Ground-state conditions on ⟨Z⟩ for the spin-1/2 XY model in a field on the doubly decorated honeycomb lattice, J = (1, 1), h = 1.2

Spins 1/2 with Pauli matrices X, Y, Z sit on the infinite honeycomb lattice with two extra sites in a row on every bond. Its 2D cell has eight sites (A1, A2, B1 to B6), and B6(−1,0) is B6 shifted by (−1,0) cells. Each cell's nine bonds form two symmetry classes:
class 1, J₁ = 1: A1–B1, A1–B2, A1–B3, A2–B4, A2–B5, A2–B6 (making three-arm stars)
class 2, J₂ = 1: B1–B4, B2–B6(−1,0), B3–B5(0,−1) (making dimers)
H = Σ J (XᵢXⱼ + YᵢYⱼ) − h Σ Zᵢ counts each bond once, with h = 1.2. Bound m(A), the mean of ⟨Z⟩ over the A sites, from both sides, for every periodic state that has the least energy per site, e.

Bounds and ranges are rounded outwards (lower ends down, upper ends up), and a tiny safety margin can shift even round values. Widths and percentages come from the printed numbers.

Let t₁, t₂ be the means of ⟨XX + YY⟩ over each class and m(A), m(B) those of ⟨Z⟩ over each letter's sites. Then e = 0.75 t₁ + 0.375 t₂ − 0.3 m(A) − 0.9 m(B). Averaged over spin rotations about z, a bond has ⟨XX⟩ = ⟨YY⟩ = t/2. A ground state is stationary, ⟨[H, O]⟩ = 0 for any local O. It is also stable, ⟨P†[H, P]⟩ ≥ 0, as no local operator P can lower its energy (Bratteli–Kishimoto–Robinson). Both conditions are linear in the state, so they survive averaging over symmetries.

Call A1 site 0 and its neighbours B1, B2, B3 sites 1 to 3. Then
  [H, X₀]/2i = −1.2 Y₀ − Z₀Y₁ − Z₀Y₂ − Z₀Y₃
  [H, Y₀]/2i = 1.2 X₀ + Z₀X₁ + Z₀X₂ + Z₀X₃
For P = aX₀ + ibY₀, stability reads a²(1.2 m(A) − 1.5 t₁) + 2ab(−1.2) + b²(1.2 m(A) − 1.5 t₁) ≥ 0 for all real a and b. In particular a = ±b gives 2.4 m(A) − 3t₁ − 2.4 ≥ 0 and 2.4 m(A) − 3t₁ + 2.4 ≥ 0.
Stationarity of Y₀X₁, with equivalent strings merged and B4 as site 4, is
  m(A) − m(B) − ⟨Y₀Z₁Y₄⟩ + 2⟨Z₀X₁X₂⟩ = 0.

Any state bounds e from above. These repeat a unit along the given cell vectors, perhaps with commuting or disjoint gates on top, so that interval arithmetic can evaluate them on the infinite lattice.
optimized unit | repeated by | e ≤
eight unentangled spins | (1,0) (0,1) | −1.4515
eight spins with 9 commuting gates exp(−iθSᶻSᶻ), one a bond, in local axes | (1,0) (0,1) | −1.5507
two 12-site clusters | (1,0) (1,−3) | −1.5612
one 16-site cluster joined by three 4-site gates | (1,0) (1,−2) | −1.5884

The matrix ⟨P†Q⟩ over any list of operators is positive semidefinite in every state. A ground state averaged over symmetries keeps its energy, so entries can be equated under translations and 12 point operations, and many vanish or coincide by spin symmetries and time reversal. Optimizing over the remaining entries, or moments, is a semidefinite program, whose dual certificate is verified in interval arithmetic. Lists are centred on A1 and B1, with 1 included, and reach is the sum of an operator's sites' distances from the centre, in bonds. This positivity uses X, Y, Z to reach 7 (120+108); H's own bond strings to reach 9 (42+38); other Pauli strings on bonds to reach 7 (105+91); products of spins two steps apart to reach 4 (81+81). Stability uses X, Y, Z to reach 5 (66+60); bond strings to reach 3 (54+45). The equations come from those short products O of two listed operators whose commutator needs no new moment. Each row minimizes and maximizes m(A), and also e where no trial energy is assumed.
row | constraints | moments | equations | m(A) | width, of the possible 2 | e | seconds for m(A)
1 | positivity, and e at most the unentangled state's | 1186 | 0 | −0.421 to 0.834 | 63% | ≥ −1.6221 | 6
2 | positivity, and e at most the best trial state's | 1186 | 0 | −0.065 to 0.534 | 30% | ≥ −1.6221 | 5
3 | positivity and stationarity, with no trial state | 1186 | 35 | −1.000 to 1.000 | 100% | −1.6217 to 1.6217 | 4
4 | row 3, and stability for P on one site | 1186 | 35 | −0.276 to 1.000 | 64% | −1.6217 to −1.1999 | 5
5 | row 3, and stability for sums of one-site operators | 1186 | 35 | −0.244 to 0.913 | 58% | −1.6217 to −1.1999 | 5
6 | row 5, with bond strings in those sums | 1442 | 118 | 0.001 to 0.757 | 38% | −1.6217 to −1.2862 | 8
7 | row 6 without stationarity | 1442 | 0 | −0.072 to 0.774 | 42% | −1.6221 to −1.2750 | 7
8 | row 6, and e at most the best trial state's | 1442 | 118 | 0.104 to 0.400 | 15% | ≥ −1.6217 | 7
9 | row 8 with longer lists | 3550 | 328 | 0.139 to 0.371 | 12% | ≥ −1.6119 | 73

Row 9 takes X, Y, Z to reach 8 (156+144); H's own bond strings to reach 13 (78+70); other Pauli strings on bonds to reach 9 (147+133); three-spin products on connected triples to reach 3 (162+108) for positivity and X, Y, Z to reach 8 (156+144); bond strings to reach 5 (81+81) for stability. The trial energy alone (row 2) leaves a window of 0.599, stability and stationarity alone (row 6) leave 0.756, and together (row 8) they leave 0.296. With no wavefunction at all, the conditions prove e ≤ −1.2862, which is weaker than even the unentangled state.

The rows' certificates aren't printed. Row 9 gives the best lower bound on e, and a trial state the best upper one. So −1.6119 ≤ e ≤ −1.5884, which is 0.1369 to 0.1604 below the unentangled state's −1.4515. Diagonalizing 16 sites with periods (1,0) (1,−2) gives an uncertified −1.6144, which the lower bound rules out for the infinite lattice.
The result is 0.139 ≤ m(A) ≤ 0.371, from row 9. The unentangled state has 0.438, which is ruled out, and the best trial state has 0.255. Row 8 also bounds other symmetry-averaged means:
mean | proved range
t₁ | −1.148 to −0.889
t₂ | −1.280 to −0.568
m(B) | 0.268 to 0.618
XX on A1–B4 (2 steps apart) | 0.263 to 0.439
XX on A1–A2 (3 steps apart) | −0.444 to −0.133
XX on A1–B5 (4 steps apart) | 0.053 to 0.430

At other fields, row 6 needs no trial state to give:
h | m(A) | e | width of e's range, relative to its lower end
0.45 | −0.255 to 0.617 | −1.4280 to −0.8252 | 42%
0.7 | −0.135 to 0.668 | −1.4692 to −0.9406 | 36%
0.95 | −0.054 to 0.711 | −1.5325 to −1.0965 | 28%
1.45 | 0.034 to 0.722 | −1.7360 to −1.5086 | 13%
1.7 | 0.080 to 0.793 | −1.8696 to −1.7188 | 8.1%
2.2 | 0.630 to 1.000 | −2.2126 to −2.1999 | 0.57%